Density-matrix bounds for BeCH₂ as its C–H bonds stretch, (6e, 6o)

The model geometry is Cs, with these bond lengths in Å: Be–C 1.58; each C–H 1.10. Angles: H1–C–H2 112°, H1–C–Be 119°. From there C–H1 and C–H2 are set to r = 0.9, 1.1, 1.3, 1.6, 1.9, 2.2 and 2.8 Å, the pieces moving rigidly. At each point H is the Coulomb Hamiltonian of 6 electrons in the 6 natural orbitals of a ¹A′ CASSCF/cc-pVDZ solution, with 3 inner orbitals (3 a′) kept full. This finite model is defined by its integrals in double precision, and its lower bounds say nothing about the continuum.

Orbitals at 1.1 Å (Cs labels; main atomic weights):
1 (a′): σ(C–H); H 1s 44%, C 2p 33%
2 (a″): σ(C–H); C 2p 56%, H 1s 44%
3 (a′): mixed; C 2p 46%, Be 2s 34%
4 (a′): mixed; C 2p 49%, Be 2s 33%
5 (a′): σ*(C–H); H 1s 54%, C 2s 26%
6 (a″): σ*(C–H); H 1s 55%, C 2p 42%

E(r) is H's lowest singlet eigenvalue, in millihartree (mEh) from −53.479 hartree. The correlation energy will mean its depth below the restricted Hartree–Fock solution of H that is reached from Φ, the closed-shell determinant of these orbitals with most weight in that state. How do the lower bounds hold up along this path, and do MP2 or coupled cluster fall below them?

Energy bounds are rounded outwards (lower ones down, upper ones up), and MP2, CCSD and CCSD(T) energies towards E. The bounds' gaps, and the percentages that follow, come from the printed numbers.

⟨H⟩ is linear in the one- and two-electron density matrices (the moments), so its minimum under conditions that every state obeys is a lower bound, here certified in interval arithmetic. The minimizing moments are called the optimum. With annihilators a, occupations n = a†a and their total N, ⟨B†B⟩ ≥ 0 for any linear combination B of monomials aa (D), a†a† (Q) or a†a (G). For aaa (T1) or a†aa (T2), the three-electron terms cancel in ⟨B†B + BB†⟩ ≥ 0. The moments are spin-invariant, and obey the sum rules ⟨X(N − 6)⟩ = ⟨XS_z⟩ = 0 for X = 1 or a†a.

Full CI gives the trial state Ψ (¹A′), which is numerically exact, so the gaps below are the lower bounds' own slack.
r | natural occupations | weight of Φ | correlation energy | E ≤
0.9 Å | 1.99 1.99 1.28 0.72 0.01 0.01 | 0.63 | 116 | −43.788
1.1 Å | 1.98 1.98 1.29 0.71 0.02 0.02 | 0.63 | 125 | −126.239
1.3 Å | 1.96 1.96 1.30 0.70 0.04 0.03 | 0.62 | 140 | −98.918
1.6 Å | 1.91 1.91 1.29 0.71 0.10 0.08 | 0.58 | 169 | −12.196
1.9 Å | 1.79 1.79 1.26 0.74 0.23 0.19 | 0.50 | 211 | 62.838
2.2 Å | 1.62 1.60 1.21 0.78 0.42 0.36 | 0.37 | 265 | 108.593
2.8 Å | 1.36 1.28 1.10 0.90 0.72 0.64 | 0.18 | 374 | 137.647

Lower bounds, with each gap as a share of the correlation energy:
r | DQ | DQG | DQG+T1 | DQG+T1+T2
0.9 Å | −145.6 (88%) | −47.28 (3.0%) | −44.135 (0.30%) | −43.809 (0.018%)
1.1 Å | −263.5 (110%) | −130.95 (3.8%) | −126.780 (0.43%) | −126.282 (0.034%)
1.3 Å | −287.3 (135%) | −105.10 (4.4%) | −99.792 (0.62%) | −99.010 (0.066%)
1.6 Å | −302 (171%) | −20.95 (5.2%) | −13.904 (1.0%) | −12.429 (0.14%)
1.9 Å | −340 (191%) | 51.33 (5.5%) | 60.16 (1.3%) | 62.371 (0.22%)
2.2 Å | −409 (195%) | 95.79 (4.8%) | 105.83 (1.0%) | 107.984 (0.23%)
2.8 Å | −495 (169%) | 130.20 (2.0%) | 136.907 (0.20%) | 137.440 (0.055%)
mean seconds | 0.07 | 0.1 | 0.2 | 0.9

Next is the DQG optimum, uncertified. An eigenvalue is the least value of a condition's mean square over B with coefficients of norm 1 (– if above −10⁻⁵).
r | DQG gap | largest difference from Ψ's occupations | T1 eigenvalue | T2 eigenvalue | gap closed by T1
0.9 Å | 3.492 | 0.0030 | −0.0029 | −0.0049 | 90%
1.1 Å | 4.711 | 0.0042 | −0.0055 | −0.0090 | 89%
1.3 Å | 6.182 | 0.0076 | −0.010 | −0.016 | 86%
1.6 Å | 8.754 | 0.013 | −0.023 | −0.034 | 80%
1.9 Å | 11.508 | 0.017 | −0.043 | −0.063 | 77%
2.2 Å | 12.803 | 0.020 | −0.060 | −0.092 | 78%
2.8 Å | 7.447 | 0.064 | −0.087 | −0.16 | 90%

At 1.1 Å, Ψ has the leading weights |222000⟩ 0.633, |220200⟩ 0.346, |112011⟩ 0.0050 (digits are occupations of that point's natural orbitals, in order). The DQG optimum violates T1, for example on orbitals 1 [σ(C–H)], 3, 4 [mixed] and 5 [σ*(C–H)]. Take B₁ = a₅↑a₃↓a₃↑ and B₂ = a₄↑a₃↑a₁↓ (braces are anticommutators).
rounded mean of | Ψ | DQG
{B₁†, B₁} = n₃↑n₃↓n₅↑ + (1−n₃↑)(1−n₃↓)(1−n₅↑) = 1 − n₃↑ − n₃↓ − n₅↑ + n₃↑n₃↓ + n₃↑n₅↑ + n₃↓n₅↑ | 0.3549 | 0.3530
{B₂†, B₂} = n₁↓n₃↑n₄↑ + (1−n₁↓)(1−n₃↑)(1−n₄↑) | 0.0016 | 0.0008
{B₁†, B₂} = −[n₃↑ + (1−n₃↑)]a†₃↓a†₅↑a₄↑a₁↓ = −a†₃↓a†₅↑a₄↑a₁↓ | 0.0169 | 0.0314
In the last column the cross term's size exceeds the Cauchy–Schwarz limit √(0.3530×0.0008) = 0.0168. For B = B₁ − 8B₂, ⟨B†B + BB†⟩ = 0.3530 + 64×0.0008 − 16×0.0314 = −0.0982, against 0.1869 in Ψ. Alone, this 2×2 block gives E ≥ −130.71, closing 5.1% of the gap.

That optimum also violates T2, for example on orbitals 1 [σ(C–H)], 3, 4 [mixed] and 5 [σ*(C–H)]. Take B₁ = a†₅↓a₄↑a₁↑ and B₂ = a†₄↓a₄↑a₃↑.
rounded mean of | Ψ | DQG
{B₁†, B₁} = n₁↑n₄↑(1−n₅↓) + (1−n₁↑)(1−n₄↑)n₅↓ = n₅↓ + n₁↑n₄↑ − n₁↑n₅↓ − n₄↑n₅↓ | 0.3515 | 0.3492
{B₂†, B₂} = n₃↑n₄↑(1−n₄↓) + (1−n₃↑)(1−n₄↑)n₄↓ | 0.0019 | 0.0004
{B₁†, B₂} = −[n₄↑ + (1−n₄↑)]a†₁↑a†₄↓a₅↓a₃↑ = −a†₁↑a†₄↓a₅↓a₃↑ | 0.0169 | 0.0314
In the last column the cross term's size exceeds the Cauchy–Schwarz limit √(0.3492×0.0004) = 0.0118. For B = B₁ − 8B₂, ⟨B†B + BB†⟩ = 0.3492 + 64×0.0004 − 16×0.0314 = −0.1276, against 0.2027 in Ψ. Alone, this 2×2 block gives E ≥ −130.73, closing 4.7% of the gap.

At 2.2 Å, where the DQG gap is largest in mEh, Ψ has the leading weights |222000⟩ 0.366, |220200⟩ 0.207, |211110⟩ 0.077. The DQG optimum violates T1, for example on orbitals 1 [σ(C–H)] and 5, 6 [σ*(C–H)]. Take B₁ = a₅↓a₅↑a₁↑ and B₂ = a₆↓a₆↑a₁↑.
rounded mean of | Ψ | DQG
{B₁†, B₁} = n₁↑n₅↑n₅↓ + (1−n₁↑)(1−n₅↑)(1−n₅↓) = 1 − n₁↑ − n₅↑ − n₅↓ + n₁↑n₅↑ + n₁↑n₅↓ + n₅↑n₅↓ | 0.154 | 0.134
{B₂†, B₂} = n₁↑n₆↑n₆↓ + (1−n₁↑)(1−n₆↑)(1−n₆↓) | 0.018 | −0.005
{B₁†, B₂} = [n₁↑ + (1−n₁↑)]a†₅↑a†₅↓a₆↓a₆↑ = a†₅↑a†₅↓a₆↓a₆↑ | 0.040 | 0.064
The last column's −0.005 for B₂ is already impossible, and the cross term makes it worse. For B = B₁ − 2B₂, ⟨B†B + BB†⟩ = 0.134 − 4×0.005 − 4×0.064 = −0.142, against 0.066 in Ψ. Alone, this 2×2 block gives E ≥ 96.69, closing 7.0% of the gap.

That optimum also violates T2, for example on orbitals 1 [σ(C–H)], 2 [σ(Be–C, C–H)] and 5, 6 [σ*(C–H)]. Take B₁ = a†₁↓a₅↓a₁↑ and B₂ = a†₂↓a₆↓a₁↑.
rounded mean of | Ψ | DQG
{B₁†, B₁} = n₁↑(1−n₁↓)n₅↓ + (1−n₁↑)n₁↓(1−n₅↓) = n₁↓ − n₁↑n₁↓ + n₁↑n₅↓ − n₁↓n₅↓ | 0.099 | 0.046
{B₂†, B₂} = n₁↑(1−n₂↓)n₆↓ + (1−n₁↑)n₂↓(1−n₆↓) | 0.031 | −0.006
{B₁†, B₂} = −[n₁↑ + (1−n₁↑)]a†₂↓a†₅↓a₆↓a₁↓ = −a†₂↓a†₅↓a₆↓a₁↓ | 0.030 | 0.038
The last column's −0.006 for B₂ is already impossible, and the cross term makes it worse. For B = B₁ − B₂, ⟨B†B + BB†⟩ = 0.046 − 0.006 − 2×0.038 = −0.036, against 0.070 in Ψ. Alone, this 2×2 block gives E ≥ 96.45, closing 5.2% of the gap.

At 2.8 Å, Ψ has the leading weights |222000⟩ 0.177, |220200⟩ 0.123, |211110⟩ 0.122. The DQG optimum violates T1, for example on orbitals 1 [σ(Be–C, C–H)], 2 [σ(C–H)], 3 [nonbonding], 5 [σ*(C–H)] and 6 [σ*(Be–C, C–H)]. Take B₁ = a₅↑a₃↑a₂↑ and B₂ = a₆↑a₃↑a₁↑.
rounded mean of | Ψ | DQG
{B₁†, B₁} = n₂↑n₃↑n₅↑ + (1−n₂↑)(1−n₃↑)(1−n₅↑) = 1 − n₂↑ − n₃↑ − n₅↑ + n₂↑n₃↑ + n₂↑n₅↑ + n₃↑n₅↑ | 0.039 | 0.003
{B₂†, B₂} = n₁↑n₃↑n₆↑ + (1−n₁↑)(1−n₃↑)(1−n₆↑) | 0.039 | 0.000
{B₁†, B₂} = [n₃↑ + (1−n₃↑)]a†₂↑a†₅↑a₆↑a₁↑ = a†₂↑a†₅↑a₆↑a₁↑ | −0.006 | −0.028
In the last column B₂ has a mean square of about zero, which by Cauchy–Schwarz leaves no room for such a cross term. For B = B₁ + B₂, ⟨B†B + BB†⟩ = 0.003 + 0.000 − 2×0.028 = −0.053, against 0.066 in Ψ. Alone, this 2×2 block gives E ≥ 130.49, closing 3.9% of the gap.

MP2, CCSD (iterated from the CISD amplitudes) and CCSD(T) are floating-point values for the same H, on the restricted Hartree–Fock solution that Φ relaxes to. A value below a lower bound is marked with the first rung that shows it. A – means that the method was not run, the reference being too poor, or did not converge. A ? means that the printed bounds do not decide. Unmarked values lie above E.
r | HOMO–LUMO gap (hartree) | MP2 | CCSD | CCSD(T)
0.9 Å | 0.24 | 19.3 | −43.713 | −43.770
1.1 Å | 0.24 | −61.0 | −126.161 | −126.259 ?
1.3 Å | 0.24 | −29.0 | −98.873 | −99.077 < DQG+T1+T2
1.6 Å | 0.24 | 69.7 | −12.66 < DQG+T1+T2 | −13.36 < DQG+T1+T2
1.9 Å | 0.24 | 164.2 | 58.5 < DQG+T1 | 55.7 < DQG+T1
2.2 Å | 0.23 | 239.4 | 80.7 < DQG | 64.4 < DQG
2.8 Å | 0.16 | 353.0 | – | –
CCSD(T) is below this H's exact energy at 1.3 Å, 1.6 Å, 1.9 Å and 2.2 Å, at 2.2 Å by at least 107.984 − 64.4 = 43.584 mEh (16% of the correlation energy). CCSD is below this H's exact energy at 1.6 Å, 1.9 Å and 2.2 Å, at 2.2 Å by at least 107.984 − 80.7 = 27.284 mEh (10% of the correlation energy).

One point's lower bound and another's upper bound enclose E(2.8 Å) − E(1.1 Å), which the trial energies put at 263.886.
conditions | at least | at most | width over that
DQG | 130.20 − (−126.239) = 256.439 | 137.647 − (−130.95) = 268.597 | 4.6%
DQG+T1 | 136.907 − (−126.239) = 263.146 | 137.647 − (−126.780) = 264.427 | 0.49%
DQG+T1+T2 | 137.440 − (−126.239) = 263.679 | 137.647 − (−126.282) = 263.929 | 0.095%
DQG proves that 1.1 Å is the lowest of these points in this orbital space, whereas DQ cannot rule out 0.9 Å, 1.3 Å, 1.6 Å, 1.9 Å, 2.2 Å or 2.8 Å.